The Neumann gap of a polyomino of 25 squares

· · A · · · ·
B C D E F · ·
G H I J K L M
N O P Q · · ·
R · S T · · ·
U V W · · · ·
· X Y · · · ·

With ∂ψ/∂n = 0 on the boundary of these 25 unit squares, the continuum −∇² has λ₁ = 0. Bound λ₂. How good are the upper bounds from its area and moments?

Bounds are rounded outwards (lower ones down, upper ones up). Widths and ratios come from the printed bounds.

Let m be the mean of ψ on a square. Over adjacent pairs, Σ(m − m′)² ≤ ∫|∇ψ|², and the variance within the squares is at most ∫|∇ψ|²/π². Adding the variances between and within them gives 1/λ₂ ≤ 1/a + 1/π², where a is the gap of the squares' graph Laplacian.

Dropping BG, CH, EJ, FK, NO, OP, PQ, ST, UV and XY leaves a tree. Join every pair of squares by its path. By Cauchy–Schwarz, 25/a is at most the largest total length of the paths through one link.

link | smaller side | sizes | each side's summed distances to it | total length
IP | PSVWXY | 6, 19 | 13, 45 | 6×19 + 19×13 + 6×45 = 631
HI | GHNORU | 6, 19 | 11, 47 | 6×19 + 19×11 + 6×47 = 605
PS | SVWXY | 5, 20 | 8, 64 | 5×20 + 20×8 + 5×64 = 580
IJ | JKLMQT | 6, 19 | 9, 49 | 6×19 + 19×9 + 6×49 = 579
DI | ABCDEF | 6, 19 | 7, 51 | 6×19 + 19×7 + 6×51 = 553
SW | VWXY | 4, 21 | 4, 84 | 4×21 + 21×4 + 4×84 = 504
GH | GNRU | 4, 21 | 6, 67 | 4×21 + 21×6 + 4×67 = 478
GN | NRU | 3, 22 | 3, 88 | 3×22 + 22×3 + 3×88 = 396
JK | KLM | 3, 22 | 3, 71 | 3×22 + 22×3 + 3×71 = 345
NR | RU | 2, 23 | 1, 110 | 2×23 + 23×1 + 2×110 = 289
VW | VX | 2, 23 | 1, 106 | 2×23 + 23×1 + 2×106 = 281
KL | LM | 2, 23 | 1, 93 | 2×23 + 23×1 + 2×93 = 255
CD | BC | 2, 23 | 1, 74 | 2×23 + 23×1 + 2×74 = 217
DE | EF | 2, 23 | 1, 74 | 2×23 + 23×1 + 2×74 = 217
JQ | QT | 2, 23 | 1, 74 | 2×23 + 23×1 + 2×74 = 217
RU | U | 1, 24 | 0, 133 | 24 + 133 = 157
VX | X | 1, 24 | 0, 129 | 24 + 129 = 153
LM | M | 1, 24 | 0, 116 | 24 + 116 = 140
WY | Y | 1, 24 | 0, 108 | 24 + 108 = 132
BC | B | 1, 24 | 0, 97 | 24 + 97 = 121
EF | F | 1, 24 | 0, 97 | 24 + 97 = 121
QT | T | 1, 24 | 0, 97 | 24 + 97 = 121
AD | A | 1, 24 | 0, 76 | 24 + 76 = 100
HO | O | 1, 24 | 0, 76 | 24 + 76 = 100

So a ≥ 25/631 and λ₂ ≥ 0.0394. The full Laplacian has the diagonal (1, 2, 3, 4, 3, 2, 3, 4, 4, 4, 3, 2, 1, 3, 3, 4, 3, 2, 3, 2, 2, 3, 3, 2, 2). With 0.149 taken off it, the pivots are 0.851, 1.85, 2.31, 2.24, 2.41, 1.44, 2.15, 2.54, 2.61, 2.65, 1.42, 1.15, −0.021, 2.74, 3.05, 4.94, 4.35, 1.35, 2.64, 1.26, 1.10, 1.94, 1.89, 1.21, 0.0017. Only M's is negative, so a > 0.149 and λ₂ ≥ 0.146. From above, try a bilinear ψ with these corner values:

  ·   ·   5   5   ·   ·   ·   ·
  0   1   4   6   9  11   ·   ·
 −1   0   2   5   9  13  19  21
 −3  −2  −1   2   6  14  19  21
 −7  −5  −3  −2  −1   ·   ·   ·
−10 −11  −9  −6  −3   ·   ·   ·
−12 −12 −12 −12   ·   ·   ·   ·
  · −13 −13 −13   ·   ·   ·   ·

Summed from A to Y, ∫|∇ψ|² = (10 + 12 + 52 + 52 + 76 + 64 + 30 + 52 + 108 + 150 + 238 + 184 + 24 + 88 + 52 + 82 + 228 + 132 + 178 + 82 + 16 + 34 + 144 + 6 + 6)/6 = 350, ∫ψ² = (904 + 6 + 136 + 676 + 1930 + 4000 + 96 + 28 + 198 + 1164 + 4084 + 9598 + 14412 + 694 + 298 + 76 + 168 + 2514 + 988 + 364 + 4564 + 4372 + 3492 + 5628 + 5628)/36 = 11003/6 and ∫ψ = 5/4. Without its mean, ψ gives λ₂ ≤ 0.191. On triangles of diameter h, Crouzeix–Raviart elements with Liu's correction, and conforming linear ones, give these lower and upper bounds:

h | edges | lower | upper | width/upper | time
1 | 166 | 0.159 | 0.191 | 17% | 20 ms
1/2 | 632 | 0.167 | 0.181 | 7.7% | 30 ms
1/4 | 2464 | 0.1715 | 0.1765 | 2.8% | 80 ms
1/8 | 9728 | 0.1729 | 0.1749 | 1.1% | 0.7 s (also bounding λ₃ to λ₆)

From the picture's lower left corner, the centroid is (5/2, 37/10), the variances of x and y are 769/300 and 841/300, and their covariance is 17/25. So 3x + 4y, less its mean, gives λ₂ ≤ 0.297, which is 1.7 times the table's 0.1749. The disc of equal area (Szegő–Weinberger) gives 1.8412²π/25 ≤ 0.427, or 2.4 times.